An expectation value from energy bounds for a linear rotor in an axial field

(a) A linear rotor has H = L² + V with V = −4 cos²θ − 2 cos⁴θ, in units of its rotational constant. E₀ is its lowest energy. Enclose ⟨cos²θ⟩₀, the average in the eigenstate of energy E₀.
(b) As in (a), with V = −6 cos²θ − 2 cos⁴θ.

Bounds are rounded outwards (lower ones down, upper ones up). Gaps and percentages come from the rounded numbers as printed.

(a) The ground state has no node, so work among functions of θ alone. Here ∇²ψ = ψ″ + ψ′ cot θ, with weight sin θ. With c = cos θ ∈ [−1, 1], V = −2c⁴ − 4c².

If H + λO ≥ e, then E₀ + λ⟨O⟩₀ ≥ e. With an upper bound on E₀, each sign of λ bounds ⟨O⟩₀ from one side. Here O = c². Take ψ = 1 + c² + 2c⁴/3, so that ψ′ = (−8c³/3 − 2c) sin θ. Averaging over the normalized measure, ⟨cⁿ⁺²⟩/⟨cⁿ⟩ = (n + 1)/(n + 3) and odd moments vanish, so ⟨c²⟩ = 1/3, ⟨c⁴⟩ = 1/5, ⟨c⁶⟩ = 1/7, ⟨c⁸⟩ = 1/9, ⟨c¹⁰⟩ = 1/11 and ⟨c¹²⟩ = 1/13. Then
  norm = ⟨4c⁸/9 + 4c⁶/3 + 7c⁴/3 + 2c² + 1⟩ = 4/81 + 4/21 + 7/15 + 2/3 + 1 = 6728/2835
  kinetic = ⟨−64c⁸/9 − 32c⁶/9 + 20c⁴/3 + 4c²⟩ = −64/81 − 32/63 + 4/3 + 4/3 = 776/567
  potential = ⟨−8c¹²/9 − 40c¹⁰/9 − 10c⁸ − 40c⁶/3 − 10c⁴ − 4c²⟩ = −8/117 − 40/99 − 10/9 − 40/21 − 2 − 4/3 = −61456/9009
and E₀ ≤ (776/567 − 61456/9009)/(6728/2835) < −2.297. That decimal is used below.

For real W(θ), integrating ‖ψ′ + Wψ‖² by parts gives H = A†A + U, with A = d/dθ + W and U = V + div W − W², where div W = W′ + W cot θ. As A†A ≥ 0, H ≥ inf U, and a number lies under U if the difference can be written with no negative term.

With λ = 2, V becomes −2c⁴ − 2c². For W = (4c/3) sin θ,
  div W = 4c² − 4/3 and W² = 16c²/9 − 16c⁴/9
  U = −2c⁴/9 + 2c²/9 − 4/3
  U + 4/3 = 2c²/9 − 2c⁴/9 = (2/9)c²(1 − c²) ≥ 0
so H + 2O ≥ −4/3 > −1.334. Hence ⟨O⟩₀ ≥ (−4/3 + 2.297)/2 = 2891/6000 > 0.481.

With λ = −2, V becomes −2c⁴ − 6c². For W = (23c/8 − 5c³/8) sin θ,
  div W = −25c⁴/8 + 21c²/2 − 23/8 and W² = −25c⁸/64 + 255c⁶/64 − 759c⁴/64 + 529c²/64
  U = 25c⁸/64 − 255c⁶/64 + 431c⁴/64 − 241c²/64 − 23/8
  U + 89/25 = (c² − 9/20)²[(1 − c²)(415/128 − 25c²/64) + 131/1024] + c⁴/64 + c²/320 + 209/81920 ≥ 0
so H − 2O ≥ −89/25 = −3.56. Hence ⟨O⟩₀ ≤ (−89/25 + 2.297)/(−2) = 1263/2000 < 0.632.

So 0.481 ≤ ⟨cos²θ⟩₀ ≤ 0.632, a gap of 48% of the observable's standard deviation (0.315). Numerically (uncertified) ⟨cos²θ⟩₀ ≈ 0.5339. On the same scale the lower bound misses it by 17%, and the upper by 31%.

(b) With c = cos θ ∈ [−1, 1], V = −2c⁴ − 6c².

Take ψ = 1 + 7c²/4 + 5c⁴/4, so that ψ′ = (−5c³ − 7c/2) sin θ. Averaging over the normalized measure, ⟨cⁿ⁺²⟩/⟨cⁿ⟩ = (n + 1)/(n + 3) and odd moments vanish, so ⟨c²⟩ = 1/3, ⟨c⁴⟩ = 1/5, ⟨c⁶⟩ = 1/7, ⟨c⁸⟩ = 1/9, ⟨c¹⁰⟩ = 1/11 and ⟨c¹²⟩ = 1/13. Then
  norm = ⟨25c⁸/16 + 35c⁶/8 + 89c⁴/16 + 7c²/2 + 1⟩ = 25/144 + 5/8 + 89/80 + 7/6 + 1 = 367/90
  kinetic = ⟨−25c⁸ − 10c⁶ + 91c⁴/4 + 49c²/4⟩ = −25/9 − 10/7 + 91/20 + 49/12 = 2789/630
  potential = ⟨−25c¹²/8 − 145c¹⁰/8 − 299c⁸/8 − 323c⁶/8 − 23c⁴ − 6c²⟩ = −25/104 − 145/88 − 299/72 − 323/56 − 23/5 − 2 = −829222/45045
and E₀ ≤ (2789/630 − 829222/45045)/(367/90) < −3.428. That decimal is used below.

With λ = 2, V becomes −2c⁴ − 4c². For W = (87c/40 − 7c³/20) sin θ,
  div W = −7c⁴/4 + 303c²/40 − 87/40 and W² = −49c⁸/400 + 329c⁶/200 − 2001c⁴/320 + 7569c²/1600
  U = 49c⁸/400 − 329c⁶/200 + 801c⁴/320 − 1849c²/1600 − 87/40
  U + 47/20 = (1 − c²)[(c² − 1/3)²(1729/1200 − 49c²/400) + (161/10800 − 31c²/4800)] ≥ 0
so H + 2O ≥ −47/20 = −2.35. Hence ⟨O⟩₀ ≥ (−47/20 + 3.428)/2 = 539/1000 = 0.539.

With λ = −5, V becomes −2c⁴ − 11c². For W = (43c/10 − 19c³/15) sin θ,
  div W = −19c⁴/3 + 167c²/10 − 43/10 and W² = −361c⁸/225 + 2812c⁶/225 − 1763c⁴/60 + 1849c²/100
  U = 361c⁸/225 − 2812c⁶/225 + 421c⁴/20 − 1279c²/100 − 43/10
  U + 104/15 = (1 − c²)[(c² − 1/2)²(773/90 − 361c²/225) + (7/10)(c² − 5/6)²] ≥ 0
so H − 5O ≥ −104/15 > −6.934. Hence ⟨O⟩₀ ≤ (−104/15 + 3.428)/(−5) = 2629/3750 < 0.702.

So 0.539 ≤ ⟨cos²θ⟩₀ ≤ 0.702, a gap of 55% of the observable's standard deviation (0.299). Numerically (uncertified) ⟨cos²θ⟩₀ ≈ 0.5963. On the same scale the lower bound misses it by 19%, and the upper by 35%.